Thermal correlation of the spin-½ XY antiferromagnet in a field on the sawtooth chain at T = 6

The infinite sawtooth chain has sites A and B in each cell (x). The bonds are A–A(1), A–B, A–B(−1) and their translates, where a bare letter means cell 0. Each site has Pauli matrices X, Y, Z, and H is the sum of XᵢXⱼ + YᵢYⱼ over bonds and −Zᵢ over sites. Bound ⟨X₁X₂⟩, where spin 1 is on A and spin 2 is on A(1), in any equilibrium state at temperature T = 6 that has all of H's symmetries.

Bounds are rounded outwards (lower ones down, upper ones up), unless marked "about". Gaps come from the printed numbers.

In equilibrium no local operator a can lower the free energy, which gives the energy–entropy balance ⟨a†[H,a]⟩/T ≥ ⟨a†a⟩ ln(⟨a†a⟩/⟨aa†⟩). The right side is convex, and so at least its tangent (1 + t)⟨a†a⟩ − c⟨aa†⟩ whenever c ≥ eᵗ.

Number the nearby sites 3 = A(−1), 4 = B, 5 = B(−1), 6 = A(2), 7 = B(1). Then [H, X₁] = −2iZ₁Y₂ − 2iZ₁Y₃ − 2iZ₁Y₄ − 2iZ₁Y₅ − 2iY₁ and [H, Z₁] = −2iY₁X₂ − 2iY₁X₃ + 2iX₁Y₂ + 2iX₁Y₃ − 2iY₁X₄ + 2iX₁Y₄ − 2iY₁X₅ + 2iX₁Y₅, and so on. Symmetry, with complex conjugation, reduces the averages needed below to m₁ = ⟨X₁X₂⟩, m₂ = ⟨Z₁Z₂⟩, m₃ = ⟨X₁X₄⟩, m₄ = ⟨X₂X₃⟩, m₅ = ⟨X₂X₅⟩ and m₆ = ⟨Z₁⟩. Each inequality is scaled to whole numbers.

For a lower bound:
a = X₁X₂ + Y₁Y₂ − Z₁Z₂ has ⟨a†a⟩ = 3 + 4m₁ − 2m₂, ⟨aa†⟩ = 3 + 4m₁ − 2m₂ and ⟨a†[H,a]⟩ = −16m₁ − 48m₃ − 16m₄ − 16m₅, and with t = 0, c = 1 gives −m₁ − 3m₃ − m₄ − m₅ ≥ 0.
a = X₂ − X₁Z₂ − iY₁ + iZ₁Y₂ has ⟨a†a⟩ = 4 − 4m₂, ⟨aa†⟩ = 4 + 4m₂ and ⟨a†[H,a]⟩ = −16m₁ − 32m₃, and with t = 1/2, c = 5/3 gives 1 − 4m₁ + 19m₂ − 8m₃ ≥ 0.
a = Z₂ − iX₁Y₂ + iY₁X₂ − Z₁ has ⟨a†a⟩ = 4 − 8m₁ − 4m₂, ⟨aa†⟩ = 4 + 8m₁ − 4m₂ and ⟨a†[H,a]⟩ = 16 − 48m₁ − 16m₂ − 16m₃ + 16m₄ + 16m₅, and with t = 3/2, c = 9/2 gives 4 + 18m₁ − 4m₂ − m₃ + m₄ + m₅ ≥ 0.
The positive operator (1 + X₂X₄)(1 + X₁X₄) gives 1 + m₁ + 2m₃ ≥ 0.
Added with weights 5, 1, 5, 14, these make 35 + 95m₁ − m₂ ≥ 0. As no m exceeds 1 in size, m₁ ≥ −36/95, about −0.379.

For an upper bound:
a = X₁X₂ + Y₁Y₂ + Z₁Z₂ has ⟨a†a⟩ = 3 − 4m₁ − 2m₂, ⟨aa†⟩ = 3 − 4m₁ − 2m₂ and ⟨a†[H,a]⟩ = −16m₁ − 16m₃ + 16m₄ + 16m₅, and with t = 0, c = 1 gives −m₁ − m₃ + m₄ + m₅ ≥ 0.
a = Z₂ + iX₁Y₂ − iY₁X₂ − Z₁ has ⟨a†a⟩ = 4 + 8m₁ − 4m₂, ⟨aa†⟩ = 4 − 8m₁ − 4m₂ and ⟨a†[H,a]⟩ = −16 − 48m₁ + 16m₂ − 48m₃ − 16m₄ − 16m₅, and with t = 1/2, c = 5/3 gives −3 − 50m₁ + 3m₂ − 12m₃ − 4m₄ − 4m₅ ≥ 0.
a = X₂ − X₁ + iY₁Z₂ − iZ₁Y₂ has ⟨a†a⟩ = 4 + 4m₂, ⟨aa†⟩ = 4 − 8m₁ − 4m₂ and ⟨a†[H,a]⟩ = −8 − 16m₁ − 8m₂ − 32m₃ + 16m₆, and with t = 1/2, c = 5/3 gives −1 − 24m₁ − 21m₂ − 8m₃ + 4m₆ ≥ 0.
The positive operator (1 + X₂X₄)(1 + X₁X₄) gives 1 + m₁ + 2m₃ ≥ 0.
Added with weights 27, 7, 1, 57, these make 35 − 344m₁ − 5m₃ − m₄ − m₅ + 4m₆ ≥ 0. As no m exceeds 1 in size, m₁ ≤ 23/172, about 0.134.

Imposing this for every a on k connected sites, at 12 equally spaced t up to ±1.1, with stationarity and positive density matrices on k + 1 sites, is a semidefinite program. Gaps are relative to the size of a 14-site cluster's uncertified −0.13.
k | shapes of k sites | unknown averages | m₁ ≥ | m₁ ≤ | gap | time
1 | 2 | 6 | −1.000 | 0.879 | 1445% | 0.3 s
2 | 2 | 25 | −0.316 | −0.013 | 233% | 0.3 s
3 | 4 | 106 | −0.208 | −0.065 | 110% | 5 s

At k = 3, the range is [−0.708, 0.708] without the balance inequalities, [−0.396, −0.053] with only the negative t, [−0.209, −0.058] with only the positive t, and [−0.213, −0.062] with four t up to ±0.9. Leaving out stationarity changes neither end by as much as 0.001. At other temperatures, with the t spaced to suit, it is [−0.045, −0.034] at T = 24, [−0.096, −0.055] at T = 12, [−0.406, −0.033] at T = 3 and [−0.584, 0.048] at T = 3/2.